Choosing moments to bound the energy of a seven-site cluster with 11 bonds in the attractive Hubbard model

The seven sites have one orbital each, and the 11 bonds are 1–2–…–7, 1–5, 1–7, 2–6, 3–6 and 4–7. The Hamiltonian is H = −t Σ hᵢⱼ + U Σ nᵢ↑nᵢ↓, where hᵢⱼ = Σσ (c†ᵢσ cⱼσ + h.c.) hops along a bond. Here t = 1 and U = −6, so energies are in units of t.

E₀ is the lowest energy of this finite lattice model with nine electrons. Which of nine families of constraints raise a lower bound on it most?

Bounds are rounded outwards (lower ones down, upper ones up), and in the table of candidates, shares between 1.5% and 2% are rounded down. Unless stated otherwise, gaps and percentages come from the printed numbers.

The one-electron levels are −3.176, −0.904, −0.618, 0, 0.246, 1.618 and 2.834, so nine free electrons leave an open shell, with one in the orbital at 0.246, at a total of −9.15. With the interaction, the best determinant found gives E₀ ≤ −28.0109, and a Lanczos vector of spin 1/2 over 735 determinants gives E₀ ≤ −29.0559. Their difference, 1.0450, serves as the correlation energy.

A ground state chosen with total Sᶻ = ½ makes the matrix ⟨A†B⟩ positive semidefinite for A, B in any list of operators, and has ⟨A†(Σnᵢ − 9)⟩ = ⟨A†(Sᶻ − ½)⟩ = 0, so the least ⟨H⟩ under these conditions is a lower bound. The first list has 1, cᵢσ, nᵢ, nᵢ↑nᵢ↓, cᵢ↑cᵢ↓, the spins Sᵢ and their adjoints. Averaging over the four permutations of the sites that preserve H leaves 133 unknown moments, and the bound is −33.1506, which up to rounding is the free value plus U for four pairs. No state has the optimal moments found. They make site 2 empty, single and double with probabilities p₀ = 0.411, p₁ = 0.072 and p₂ = 0.517, for which Cauchy–Schwarz limits √(⟨h₁₂⟩² + ⟨h₂₃⟩² + ⟨h₂₆⟩²) to √(8p₁)(√p₀ + √p₂) = 1.03, yet they have √(1.037² + 1.106² + 0.796²) = 1.71.

At site 1 the equations of motion are
  [c₁↑, H] = −c₂↑ − c₅↑ − c₇↑ − 6n₁↓c₁↑,
  [n₁↓c₁↑, H] = −6n₁↓c₁↑ − (n₁↓c₂↑ − S⁻₁c₂↓ + c†₂↓c₁↑c₁↓) − (n₁↓c₅↑ − S⁻₁c₅↓ + c†₅↓c₁↑c₁↓) − (n₁↓c₇↑ − S⁻₁c₇↓ + c†₇↓c₁↑c₁↓).
They suggest some of these nine candidates, each taken together with adjoints, spin-rotated images and i ↔ j:
- Hubbard operators: nᵢ↓cᵢ↑ on the 7 sites
- bond hops: c†ᵢσ cⱼσ′ on the 11 bonds
- charge-dressed electrons: nᵢcⱼ↑ on the 11 bonds
- pair-dressed holes: c†ⱼ↓cᵢ↑cᵢ↓ on the 11 bonds
- spin-3/2 operators: S⁺ᵢcⱼ↓ on the 11 bonds
- exchange operators: Sᵢ·Sⱼ on the 11 bonds
- distant pair dressings: c†ₖ↓cᵢ↑cᵢ↓ on the 10 pairs i, k two bonds apart
- two-site density matrices: ρ ⪰ 0 on the 11 bonds
- three-site density matrices: ρ ⪰ 0 on the 22 connected triples

Each round tries every candidate left. The table gives the share of the remaining gap that it closes, and the best is kept. A row ends when its family is kept. We stop after six rounds. Figures for sets whose bounds aren't printed use unrounded values.

candidate | round 1 | round 2 | round 3 | round 4 | round 5 | round 6
Hubbard operators | 71%
bond hops | 49% | 0.4% | 6% | 1.8% | 1% | 2%
charge-dressed electrons | 0% | 24% | 12% | 25%
pair-dressed holes | 0% | 15% | 27%
spin-3/2 operators | 1.5% | 0.5% | 6% | 6% | 9% | 12%
exchange operators | 0% | 0% | <0.1% | <0.1% | 0.1% | 0.1%
distant pair dressings | 0% | 16% | 12% | 13% | 18%
two-site density matrices | 36% | 5% | 0% | 0% | 0% | 0%
three-site density matrices | 69% | 48%

round | added | moments | largest block | seconds for the kept set | E₀ ≥ | gap/correlation energy
1 | Hubbard operators | 187 | 11 | 0.07 | −30.2615 | 115%
2 | three-site density matrices | 1396 | 11 | 3.3 | −29.6810 | 60%
3 | pair-dressed holes | 1496 | 17 | 2.6 | −29.5096 | 43%
4 | charge-dressed electrons | 1714 | 26 | 3.0 | −29.3975 | 33%
5 | distant pair dressings | 2106 | 34 | 6.0 | −29.3375 | 27%
6 | spin-3/2 operators | 2639 | 43 | 11 | −29.3045 | 24%

The charge-dressed electrons work together with the Hubbard operators: they raise the bound by under 0.001 in round 1, but by 0.286 in round 2. Once the Hubbard operators are in, the gain from three-site density matrices falls from 2.823 to 0.5805. Leaving one family out of the final set multiplies its gap by 2.7 (Hubbard operators), 1.49 (three-site density matrices), 1.74 (pair-dressed holes), 1.46 (charge-dressed electrons), 1.25 (distant pair dressings) and 1.13 (spin-3/2 operators).

Here are some uncertified moments of the optima found, beside the symmetry-averaged trial state's. Spin correlations are left out where the energy needn't fix them yet.

moment | round 1 | round 2 | round 6 | trial state
⟨n₁⟩ | 1.335 | 1.335 | 1.349 | 1.434
⟨n₂⟩ | 1.225 | 1.088 | 1.073 | 0.961
⟨n₅⟩ | 1.360 | 1.488 | 1.533 | 1.644
⟨n₆⟩ | 1.161 | 1.177 | 1.091 | 0.922
⟨n₁↑n₁↓⟩ | 0.566 | 0.559 | 0.563 | 0.601
⟨n₂↑n₂↓⟩ | 0.495 | 0.429 | 0.417 | 0.352
⟨n₅↑n₅↓⟩ | 0.601 | 0.651 | 0.674 | 0.731
⟨n₆↑n₆↓⟩ | 0.479 | 0.461 | 0.407 | 0.293
⟨h₁₂⟩ | 0.773 | 0.789 | 0.754 | 0.706
⟨h₁₅⟩ | 0.663 | 0.611 | 0.583 | 0.570
⟨h₂₃⟩ | 0.807 | 0.814 | 0.776 | 0.888
⟨h₂₆⟩ | 0.644 | 0.615 | 0.666 | 0.779
⟨h₅₆⟩ | 0.583 | 0.592 | 0.533 | 0.478
⟨S₁·S₂⟩ | – | −0.032 | −0.028 | −0.026
⟨S₁·S₅⟩ | – | −0.021 | −0.019 | −0.018
⟨S₂·S₃⟩ | – | −0.033 | −0.031 | −0.040
⟨S₂·S₆⟩ | – | −0.018 | −0.021 | −0.027

The mean occupations per one-electron orbital, each rounded on its own, are:

level | round 1 | round 2 | round 6 | trial state
−3.176 | 1.978 | 1.955 | 1.914 | 1.884
−0.904 | 1.872 | 1.734 | 1.745 | 1.795
−0.618 | 1.778 | 1.746 | 1.756 | 1.784
0.000 | 1.464 | 1.702 | 1.750 | 1.900
0.246 | 1.244 | 1.248 | 1.158 | 1.019
1.618 | 0.471 | 0.362 | 0.393 | 0.318
2.834 | 0.193 | 0.252 | 0.285 | 0.299

With the multipliers checked in interval arithmetic, the families kept give −29.3045 ≤ E₀ ≤ −29.0559. For other values of U, here is the bracket with the first list and Hubbard operators, and the share of it that one more family closes.

U | −8 | −2 | 1 | 2 | 4 | 8 | 16
E₀ ≤ | −36.506 | −15.240 | −6.338 | −3.675 | 1.275 | 10.144 | 26.737
E₀ ≥ | −37.928 | −15.555 | −6.419 | −3.948 | 0.567 | 9.043 | 25.441
bond hops | 0.4% | 4% | 3% | 2% | 2% | 3% | 4%
charge-dressed electrons | 24% | 31% | 26% | 18% | 14% | 15% | 17%
pair-dressed holes | 14% | 26% | 24% | 16% | 9% | 6% | 3%
spin-3/2 operators | 1% | 3% | 7% | 5% | 4% | 3% | 2%
exchange operators | 0% | 0% | 0% | 0% | 0% | 0% | 0%
distant pair dressings | 15% | 28% | 21% | 16% | 13% | 10% | 6%
two-site density matrices | 7% | 2% | 6% | 3% | 5% | 9% | 9%
three-site density matrices | 48% | 55% | 50% | 42% | 37% | 40% | 40%